Two spinless fermions on a ring with a lattice of four wells

Two spinless fermions (ħ = m = 1) move in the continuum on a ring of circumference 10, with −5 ≤ x ≤ 5, in the potential v(x) = −0.2 cos(πx/1.25). They have the softened dipolar repulsion w(r) = 0.5/(r² + 0.5625)^(3/2) along the chord r = (10/π)|sin(πΔx/10)|. E is the lowest level without flux. What does a flux Φ of half a quantum do?

Bounds, including those on w and one-particle levels, are rounded outwards (lower ones down, upper ones up). Gaps come from the printed numbers.

The lowest one-particle levels are:
Φ | orbital | free wavenumber | energy to first order in v | certified at least
0 | 1 | 0 | 0 + 0 | −0.0064
0 | 2, 3 | ±(1/5)π | 0.1974 + 0 ± 0 | 0.1889, 0.1889
0 | 4, 5 | ±(2/5)π | 0.7896 + 0 ± 0.1000 | 0.6880, 0.8879
½ | 1, 2 | ±(1/10)π | 0.0493 + 0 ± 0 | 0.0426, 0.0426
½ | 3, 4 | ±(3/10)π | 0.4441 + 0 ± 0 | 0.4298, 0.4298
Dropping w gives E ≥ −0.0064 + 0.1889 = 0.1825, and w ≥ w(10/π) ≥ 0.014 raises that to 0.1965.

A preliminary trial state gives E ≤ 0.22. Bazley's inequality w ≥ P[P(w + c)⁻¹P]⁻¹P − c holds for any projection P and shift c > 0. If P keeps the orbital products with energy under the cutoff 0.22 + c, all others stay at or above 0.22, and a finite matrix gives the bound. For the orbitals (1,2) alone, ⟨w⟩ ≈ 0.185 − 0.150 ≈ 0.035 would become 1/3.033 − 0.3 ≈ 0.030 at c = 0.3. The cutoff 0.52 keeps (1,2), (1,3) and (2,3), where 1/(w + 0.3) ≈ [[3.033, 0, 0], [0, 3.033, 0], [0, 0, 2.796]]. From unrounded entries and orbital energies, H becomes [[0.212, 0, 0], [0, 0.212, 0], [0, 0, 0.436]], which gives 0.212.

Rayleigh–Ritz gives upper bounds, and gaps are relative to w's effect, 0.0329.
c | cutoff | states | lower | upper | gap | time
0.3 | 0.52 | 3 | 0.2123 | 0.2176 | 16% | 20 ms
1 | 1.22 | 9 | 0.2147 | 0.2159 | 3.6% | 20 ms
3 | 3.22 | 22 | 0.21533 | 0.21555 | 0.67% | 20 ms
10 | 10.22 | 75 | 0.215428 | 0.215444 | 0.049% | 30 ms
At the fixed cutoff 3.22, c = 0.15 gives 0.21418, c = 1.5 gives 0.21517, c = 3 gives 0.21533 and c = 3.3 gives only the omitted states' 3.22 − 3.3 = −0.08. Altogether 0.215428 ≤ E ≤ 0.215444.

The same method encloses the other state.
state | bound without w | main orbitals and weight | lower | upper | minus E
lowest level at Φ = ½ | 0.0852 | degenerate | 0.117979 | 0.117994 | [−0.097465, −0.097434]
The flux lowers the ground state by between 0.097434 and 0.097465.

Other repulsions give:
w | ground state at Φ = 0 | at Φ = ½ | shift
0.05/(r² + 0.5625)^(3/2) | [0.18612, 0.18613] | [0.08868, 0.08869] | [−0.09745, −0.09743]
0.125/(r² + 0.5625)^(3/2) | [0.19124, 0.19125] | [0.09379, 0.09380] | [−0.09746, −0.09744]
0.25/(r² + 0.5625)^(3/2) | [0.19954, 0.19955] | [0.10209, 0.10210] | [−0.09746, −0.09744]
0.75/(r² + 0.5625)^(3/2) | [0.23051, 0.23052] | [0.13307, 0.13308] | [−0.09745, −0.09743]